Pairing of 4 active electrons in levels of a ring: quasi-spin bounds

Above two frozen levels, the model keeps seven levels (m=±2, m=±3, m=±4, m=±5, m=±6, m=±7, m=±8) at ε = 0, 5, 12, 21, 32, 45, 60 (in model units), with room for Ω = 2, 2, 2, 2, 2, 2, 2 time-reversed pairs. All 4 electrons are paired (seniority 0). With p_j pairs in level j, and S₊ = Σ S_j₊ creating a pair in any state,
H = 10 p₂ + 24 p₃ + 42 p₄ + 64 p₅ + 90 p₆ + 120 p₇ − G S₊S₋, G = 2.
Bound the lowest energy E in this sector.

Bounds are rounded outwards (lower ones down, upper ones up), and the terms that go into them to the safe side. Gaps come from the printed numbers, unless stated otherwise.

The levels are quasi-spins 1, 1, 1, 1, 1, 1, 1, with S_j₊S_j₋ = p_j(Ω_j − p_j + 1). The Fermi sea p = (2, 0, 0, 0, 0, 0, 0) gives E ≤ 0 − 2·(2·1) = −4. The total quasi-spin is ≤ 7, so its Casimir gives S₊S₋ ≤ 2·13 = 26 and E ≥ 0 − 2·26 = −52. The state φ that attains 26 fills each level to 1/7, and has energy (1/7)·700 − 52 ≤ 48.00.

Schur complement. The state φ draws 2 of 14 places without replacement, so its energy variance is (2·12/13)·[58072/14 − (700/14)²] ≤ 3042.462. Orthogonal to φ the quasi-spin is ≤ 6, so S₊S₋ ≤ 1·12 and H ≥ 0 − 2·12 = −24. The lower root of (48 − E)(−24 − E) = 3042.462 gives E ≥ −53.87.

Two-level pieces. Write H as a sum of six pieces, each with one step of the spectrum and a share of G, so that E is at least the sum of their minima. With q pairs above level k, a piece is tridiagonal in q, for two quasi-spins that Perron–Frobenius makes maximal.
k | piece | quasi-spins | q | lowest ≥
1 | 10 q − 0.64 S₊S₋ | 1, 6 | 0 to 2 | −4.161
2 | 14 q − 0.64 S₊S₋ | 2, 5 | 0 to 2 | −6.290
3 | 18 q − 0.52 S₊S₋ | 3, 4 | 0 to 2 | −6.505
4 | 22 q − 0.16 S₊S₋ | 4, 3 | 0 to 2 | −2.338
5 | 26 q − 0.02 S₊S₋ | 5, 2 | 0 to 2 | −0.362
6 | 30 q − 0.02 S₊S₋ | 6, 1 | 0 to 2 | −0.441
Piece 1 has diagonal (−1.28, 1.04, 5.92) and off-diagonal −0.64·(√24, √44). Shifted by 4.161, its pivots are 2.88, 1.79, 0.0062 > 0.
Piece 2 has diagonal (−3.84, 5.04, 16.48) and off-diagonal −0.64·(√60, √72). Shifted by 6.290, its pivots are 2.45, 1.30, 0.067 > 0.
Piece 3 has diagonal (−5.2, 10.72, 28.72) and off-diagonal −0.52·(√80, √84). Shifted by 6.505, its pivots are 1.31, 0.649, 0.21 > 0.
Summing all six, E ≥ −20.10.

Cauchy–Schwarz. With weights w = 0.3448, 0.29, 0.1439, 0.0874, 0.059, 0.0426, 0.0323 of sum 1, S₊S₋ ≤ Σ S_j₊S_j₋/w_j, so H ≥ Σ f_j(p_j) with convex f_j:
f₁ = −(2/0.3448) p(3 − p), increments −11.60, 0
f₂ = 10 p − (2/0.29) p(3 − p), increments −3.79, 10.00
f₃ = 24 p − (2/0.1439) p(3 − p), increments −3.80, 24.00
f₄ = 42 p − (2/0.0874) p(3 − p), increments −3.77, 42.00
f₅ = 64 p − (2/0.059) p(3 − p), increments −3.80, 64.00
f₆ = 90 p − (2/0.0426) p(3 − p), increments −3.90, 90.00
f₇ = 120 p − (2/0.0323) p(3 − p), increments −3.84, 120.00
The 2 smallest increments end at −3.90 (next: −3.84) and give p = (1, 0, 0, 0, 0, 1, 0), so E ≥ −11.601 + 0 + 0 + 0 + 0 − 3.897 + 0 ≥ −15.50.

Barta. No off-diagonal element of H is positive, so E is at least the least local energy Hψ/ψ of any ψ > 0. With the amplitude Π x_j^p_j on each placement of the 2 pairs, Hψ/ψ = Σ 2ε_j p_j − G[2 + (Σ p_j/x_j)(Σ (Ω_j − p_j) x_j)]. For x = 1, 0.4659, 0.2665, 0.1719, 0.1199, 0.08834, 0.06775, the five lowest of the 28 fillings p and the highest are
(0, 0, 0, 0, 2, 0, 0): 128 − 2·(2 + 16.681·4.12078) ≥ −13.48
(0, 0, 0, 2, 0, 0, 0): 84 − 2·(2 + 11.6347·4.01678) ≥ −13.47
(0, 0, 0, 0, 0, 0, 2): 240 − 2·(2 + 29.521·4.22508) ≥ −13.46
(0, 0, 2, 0, 0, 0, 0): 48 − 2·(2 + 7.5047·3.82758) ≥ −13.45
(0, 0, 0, 0, 0, 2, 0): 180 − 2·(2 + 22.64·4.1839) ≥ −13.45
(1, 0, 0, 0, 0, 0, 1): 120 − 2·(2 + 15.761·3.29283) ≥ 12.20
So E ≥ −13.48.

The projected BCS state (S₁₊ + 0.44 S₂₊ + 0.23 S₃₊ + 0.14 S₄₊ + 0.095 S₅₊ + 0.068 S₆₊ + 0.052 S₇₊)²|0⟩/2! has a squared norm of about 2.25, the t² coefficient of (1 + t)² (1 + 0.1936 t)² (1 + 0.0529 t)² (1 + 0.0196 t)² (1 + 0.009025 t)² (1 + 0.004624 t)² (1 + 0.002704 t)². It has ⟨p⟩ ≈ 1.39, 0.408, 0.118, 0.0444, 0.0205, 0.0105, 0.00616 and, from unrounded values, Σ 2ε_j⟨p_j⟩ ≤ 11.7839 and ⟨S₊S₋⟩ ≥ 11.70045, so E ≤ 11.7839 − 2·11.70045 ≤ −11.617. Barta's least and greatest local energies Hψ/ψ for a converged ψ > 0 (28 components, 30 ms) give −11.687 ≤ E ≤ −11.686, with ⟨p⟩ ≈ 1.40, 0.402, 0.117, 0.0444, 0.0204, 0.0107, 0.00614. That upper bound is a gain of 7.686 on the sea, of which this projected state misses 0.90%.

The column G = 2 gives the gap from each lower bound above to −11.686, as a share of that gain. The other two use their own gains, and retuned, unrounded bounds.
method | G = 0.5 | G = 2 | G = 8 | time
Casimir | 4710% | 525% | 66% | <1 ms
Schur | 12183% | 549% | 23% | <1 ms
two-level pieces | 366% | 109% | 9.4% | 0.2 s
Cauchy–Schwarz | 0.55% | 50% | 15% | 80 ms
Barta | 84% | 23% | 1.2% | 60 ms